Ground-state bootstrap of a double well coupled to two harmonic modes

On the whole of ℝ³, with ħ = 1, H = ½(p_x² + p_y² + p_z²) + V and
  V = 0.25(x² − 1)² + 0.1x + (y − x/2)² + z² + 3x²z².
Bound the ground energy E₀ on both sides.

Bounds, including derived ones, are rounded outwards (lower ones down, upper ones up). Widths and growth factors come from the printed numbers, and keep two significant digits.

Expanded, V = 0.25x⁴ + 3x²z² − 0.25x² − xy + y² + z² + 0.1x + 0.25. The ground state is invariant under z → −z. The partial derivatives of V are
  V_x = x³ + 6xz² − 0.5x − y + 0.1
  V_y = −x + 2y
  V_z = 6x²z + 2z
Stationarity, ⟨[H, O]⟩ = 0, gives
  O = xp_x: ⟨p_x²⟩ = ⟨x⁴⟩ + 6⟨x²z²⟩ − 0.5⟨x²⟩ − ⟨xy⟩ + 0.1⟨x⟩
  O = yp_y: ⟨p_y²⟩ = −⟨xy⟩ + 2⟨y²⟩
  O = zp_z: ⟨p_z²⟩ = 6⟨x²z²⟩ + 2⟨z²⟩
  O = p_x: ⟨x³⟩ + 6⟨xz²⟩ − 0.5⟨x⟩ − ⟨y⟩ + 0.1 = 0
  O = p_y: −⟨x⟩ + 2⟨y⟩ = 0
So E₀ = ⟨ε⟩, with ε = 0.75x⁴ + 9x²z² − 0.5x² − 2xy + 2y² + 2z² + 0.15x + 0.25.

Every state has ⟨O†O⟩ ≥ 0, and the ground state also has ⟨O†[H, O]⟩ ≥ 0, as O cannot lower its energy. For O = ∂_x + W, with a polynomial W, these are ⟨P⟩ ≥ 0 and ⟨N⟩ ≥ 0, where
  P = xV_x + W² − W_x, N = ½V_xx − 2WV_x + 0.5|∇W|², and likewise in the other variables.

From below:
  O = ∂_x + 0.1 + 0.6x − 0.5y − 0.1x²: P₁ = 1.01x⁴ + 6x²z² − 0.12x³ + 0.1x²y − 0.16x² − 1.6xy + 0.25y² + 0.42x − 0.1y − 0.59
  O = ∂_y − 0.5x + 1.3y: P₂ = 0.25x² − 2.3xy + 3.69y² − 1.3
  O = ∂_z + 1.4z − 0.1xz: P₃ = 6.01x²z² − 0.28xz² + 3.96z² + 0.1x − 1.4
  ε − 0.5P₁ − 0.5P₂ − 0.5P₃ = 0.245x⁴ + 2.995x²z² + 0.06x³ − 0.05x²y + 0.14xz² − 0.545x² − 0.05xy + 0.03y² + 0.02z² − 0.11x + 0.05y + 1.895
This equals 1.5 + Σ vᵀGv, where the positive pivots of G's Gaussian elimination show that it is a sum of squares:
  v = (y, x², x, 1), G = [0.03, −0.025, −0.025, 0.025; −0.025, 0.245, 0.03, −0.3; −0.025, 0.03, 0.055, −0.055; 0.025, −0.3, −0.055, 0.395], pivots ≈ 0.030, 0.22, 0.034, 0.011
  v = (xz, z), G = [2.995, 0.07; 0.07, 0.02], pivots ≈ 3.0, 0.018
Hence E₀ ≥ 1.5.

From above:
  O = ∂_x + 3.2x: N₄ = −6.4x⁴ − 38.4x²z² + 4.7x² + 6.4xy + 3z² − 0.64x + 4.87
  O = ∂_y + 1.4y: N₅ = 2.8xy − 5.6y² + 1.98
  O = ∂_z + 3.6z: N₆ = −43.2x²z² + 3x² − 14.4z² + 7.48
  −ε − 0.155N₄ − 0.36N₅ − 0.172N₆ + 0.069V_x + 0.029V_y = 0.242x⁴ + 4.3824x²z² + 0.069x³ + 0.414xz² − 0.7445x² + 0.016y² + 0.0118z² − 0.1143x − 0.011y − 2.99731
This equals −3.64 + Σ vᵀGv:
  v = (y, x², x, 1), G = [0.016, 0, 0, −0.0055; 0, 0.242, 0.0345, −0.38; 0, 0.0345, 0.0155, −0.05715; −0.0055, −0.38, −0.05715, 0.64269], pivots ≈ 0.016, 0.24, 0.011, 0.043
  v = (xz, z), G = [4.3824, 0.207; 0.207, 0.0118], pivots ≈ 4.4, 0.0020
Hence E₀ ≤ 3.64.

Give weight 1 to x and z and weight 2 to y and each momentum. Both conditions, for all O up to a total weight, and stationarity, for products of two such O, form a semidefinite program in the moments. Its least and greatest ⟨H⟩ bound E₀, and its duals are checked exactly. The width between the bounds is relative to the zero-point energy, E₀ − min V ≈ 2.34.

constraints | free moments | lower | upper | width | seconds
⟨V⟩ with position moments only | 13 | −0.1024 | none | — | 0.06
weight 2, without ⟨O†[H, O]⟩ ≥ 0 | 11 | 1.59 | none | — | 0.07
weight 2 (10 operators) | 14 | 1.59 | 3.52 | 0.82 | 0.1
weight 3 (22 operators) | 39 | 2.2349 | 2.318 | 0.036 | 0.3
weight 4 (49 operators) | 78 | 2.242343 | 2.24300 | 2.8×10⁻⁴ | 2
weight 5 (91 operators) | 163 | 2.24238928 | 2.24239059 | 5.6×10⁻⁷ | 20
weight 6 (168 operators) | 268 | 2.24238972 | 2.24238973 | 4.3×10⁻⁹ | 200

Trial states give E₀ ≤ 2.325 (Hartree product) and E₀ ≤ 2.24238973 (24 oscillator states a variable). The bootstrap's upper bound passes the first at weight 3.

With constraints left out at weight 4, each bound's distance from the opposite end of the best interval, [2.24238972, 2.24238973], grows by the factor in brackets:

restriction | lower | upper
momenta appear in no product | 2.228 (×310) | 3.17 (×1500)
no O above weight 2 mixes three variables | 2.242310 (×1.7) | 2.2437 (×2.1)
⟨O†[H, O]⟩ ≥ 0 only to weight 3, stationarity kept | 2.2350 (×160) | 2.318 (×120)
no O of weight 4 acts on x | 2.2406 (×38) | 2.292 (×81)
no O of weight 4 acts on y | 2.24221 (×3.8) | 2.2450 (×4.3)

The same constraints bound other means. The further columns are uncertified.

mean of | certified at weight 4 | a loose optimum at weight 2, without ⟨O†[H, O]⟩ ≥ 0 | Hartree product state
x | [−0.0768, −0.0756] | −0.022 | −0.069
y | [−0.03837, −0.03782] | −0.011 | −0.034
x² | [0.4227, 0.4241] | 1.16 | 0.36
y² | [0.39990, 0.40014] | 0.56 | 0.35
z² | [0.25362, 0.25424] | 0.35 | 0.24
xy | [0.11796, 0.11851] | 0.45 | 0.0023
y²z² | [0.09915, 0.09934] | not fixed | 0.087
x²z² | [0.08505, 0.08538] | 0.00017 | 0.088
x⁴ | [0.5019, 0.5045] | 1.35 | 0.37

The covariance of x and y is in [0.11501, 0.11566], so they are correlated. O = z + 0.02xz + 0.02yz − 0.18x²z + 0.03z³ has zero mean, ⟨O[H, O]⟩ ≤ 0.4584 and ⟨O²⟩ ≥ 0.2366, so E₁ − E₀ ≤ 1.938 (diagonalization gives 0.947). The variance of z is at least 0.253, so the dipole sum rule makes its polarizability at least 4 × 0.253² ≥ 0.256.